Bottom of the lowest band, from local energies, in a rectangular lattice with plane group p2gg

A particle in the infinite continuum has H = −∇² + V, where

V = 5 C₁ + 2 C₂ − 2.5 C₃
C₁ = cos x cos y
C₂ = cos 2x
C₃ = sin x sin 2y

The coordinates are the phases bᵢ·r of the cell's reciprocal basis, so ∇² = ∂x² + 1.5∂y², with energies in units of ħ²b₁²/2m. Reciprocal vectors G = (h, j) have integer entries, and |G|² = h² + 1.5j². Bound the least energy E₀, which is measured from V's mean.

Bounds are rounded outwards (lower ones down, upper ones up). Percentages come from the printed numbers.

Term by term V ≥ −(5×1 + 2×1 + 2.5×1) = −9.5, and subdividing the cell proves V ≥ v = −5.17. To improve on E₀ ≥ −5.17, write H = (∇ + ∇S)†·(∇ + ∇S) + ε, with S real and periodic. Here ε = V + ∇²S − |∇S|² is the local energy of exp(−S). The first term is nonnegative and annihilates exp(−S), so min ε ≤ E₀ ≤ max ε (Barta).

Build S from C₁, C₂ and C₃. Each symmetrized wave C below has −∇²C = tC, so its coefficient in ∇Cᵢ·∇Cⱼ is that in CᵢCⱼ times (tᵢ + tⱼ − t)/2.

wave | t | size at most
C₁ | 2.5 | 1
C₂ | 4 | 1
C₃ | 7 | 1
C₄ = sin 2x sin y | 5.5 | 1
C₅ = cos 2y | 6 | 1
C₆ = cos 2x cos 2y | 10 | 1
C₇ = cos 3x cos y | 10.5 | 1
C₈ = sin 3x sin 2y | 15 | 1
C₉ = cos 4x | 16 | 1
C₁₀ = sin 2x sin 3y | 17.5 | 1
C₁₁ = cos 4y | 24 | 1
C₁₂ = cos 2x cos 4y | 28 | 1

C₁² = 1/4 + (1/4) C₂ + (1/4) C₅ + (1/4) C₆, so |∇C₁|² = 5/8 + (1/8) C₂ − (1/8) C₅ − (5/8) C₆
C₁C₂ = (1/2) C₁ + (1/2) C₇, so ∇C₁·∇C₂ = C₁ − C₇
C₁C₃ = (1/4) C₄ + (1/4) C₁₀, so ∇C₁·∇C₃ = (1/2) C₄ − C₁₀
C₂² = 1/2 + (1/2) C₉, so |∇C₂|² = 2 − 2 C₉
C₂C₃ = −(1/2) C₃ + (1/2) C₈, so ∇C₂·∇C₃ = −C₃ − C₈
C₃² = 1/4 − (1/4) C₂ − (1/4) C₁₁ + (1/4) C₁₂, so |∇C₃|² = 7/4 − (5/4) C₂ + (5/4) C₁₁ − (7/4) C₁₂

For S = s₁C₁ + s₂C₂ + s₃C₃, ε has mean −0.625 s₁² − 2 s₂² − 1.75 s₃², and its terms include C₁ times 5 − 2.5 s₁ − 2 s₁s₂, C₂ times 2 − 4 s₂ − 0.125 s₁² + 1.25 s₃² and C₃ times −2.5 − 7 s₃ + 2 s₂s₃.

The coefficients 2, 0.5 and −5/14 would make ∇²S cancel V. Tuned for a term-by-term estimate, S = 0.63 C₁ + 0.34 C₂ − 0.31 C₃ gives
ε = −0.6474375 + 2.9966 C₁ + 0.7105125 C₂ − 0.5408 C₃ + 0.1953 C₄ + 0.0496125 C₅ + 0.2480625 C₆ + 0.4284 C₇ − 0.2108 C₈ + 0.2312 C₉ − 0.3906 C₁₀ − 0.120125 C₁₁ + 0.168175 C₁₂.
The waves add up to at most 6.291 in size, so E₀ ≥ −6.94, which is no better than v.

Tuned for the true minimum, S = 0.84 C₁ + 0.28 C₂ − 0.28 C₃ gives
ε = −0.735 + 2.4296 C₁ + 0.8898 C₂ − 0.6968 C₃ + 0.2352 C₄ + 0.0882 C₅ + 0.441 C₆ + 0.4704 C₇ − 0.1568 C₈ + 0.1568 C₉ − 0.4704 C₁₀ − 0.098 C₁₁ + 0.1372 C₁₂.
Subdivision proves −2.32 ≤ ε ≤ 3.8 everywhere.

Since min ε is concave in S, it can be maximized numerically, and then proved by subdivision. The listed waves join S in order of their terms' sizes in the last ε above. The shortfall is measured from the upper end of −1.71238 ≤ E₀ ≤ −1.71237, which Ritz's method and a Schur complement give in 446 fully symmetric functions (the ground state is positive, so it has that symmetry).

waves in S | rounded coefficients of C₁, C₂, C₃ | E₀ ≥ | relative shortfall | time
C₁, C₂ and C₃ | 0.84, 0.28, −0.28 | −2.32 | 35% | 36 ms
+ C₇, C₁₀ | 0.86, 0.30, −0.32 | −2.23 | 30% | 48 ms
+ C₄, C₆, C₈ | 1.1, 0.34, −0.30 | −2.02 | 18% | 94 ms
+ C₅, C₉, C₁₁, C₁₂ | 1.1, 0.35, −0.34 | −1.86 | 8.6% | 0.1 s
+ 12 more from the previous row's ε | 1.2, 0.38, −0.35 | −1.750 | 2.2% | 0.5 s
+ 24 more from the previous row's ε | 1.3, 0.40, −0.36 | −1.7200 | 0.45% | 2.6 s

The dual of the first row minimizes the energy over densities subject only to the uncertainty relation ⟨−∇²⟩ ≥ (25/16) ⟨C₁⟩²/⟨5/8 + (1/8) C₂ − (1/8) C₅ − (5/8) C₆⟩ and those for other mixtures of C₁, C₂ and C₃. These means are uncertified:

mean of | relaxed density | ground state
C₁ | −0.36 | −0.39
C₂ | −0.22 | −0.10
C₃ | 0.38 | 0.19
−∇² | 0.88 | 0.89

Second-order perturbation theory gives −5²×(1/4)/2.5 − 2²×(1/2)/4 − 2.5²×(1/4)/7 ≈ −3.223, which is provably too low, by about 88% of |E₀|.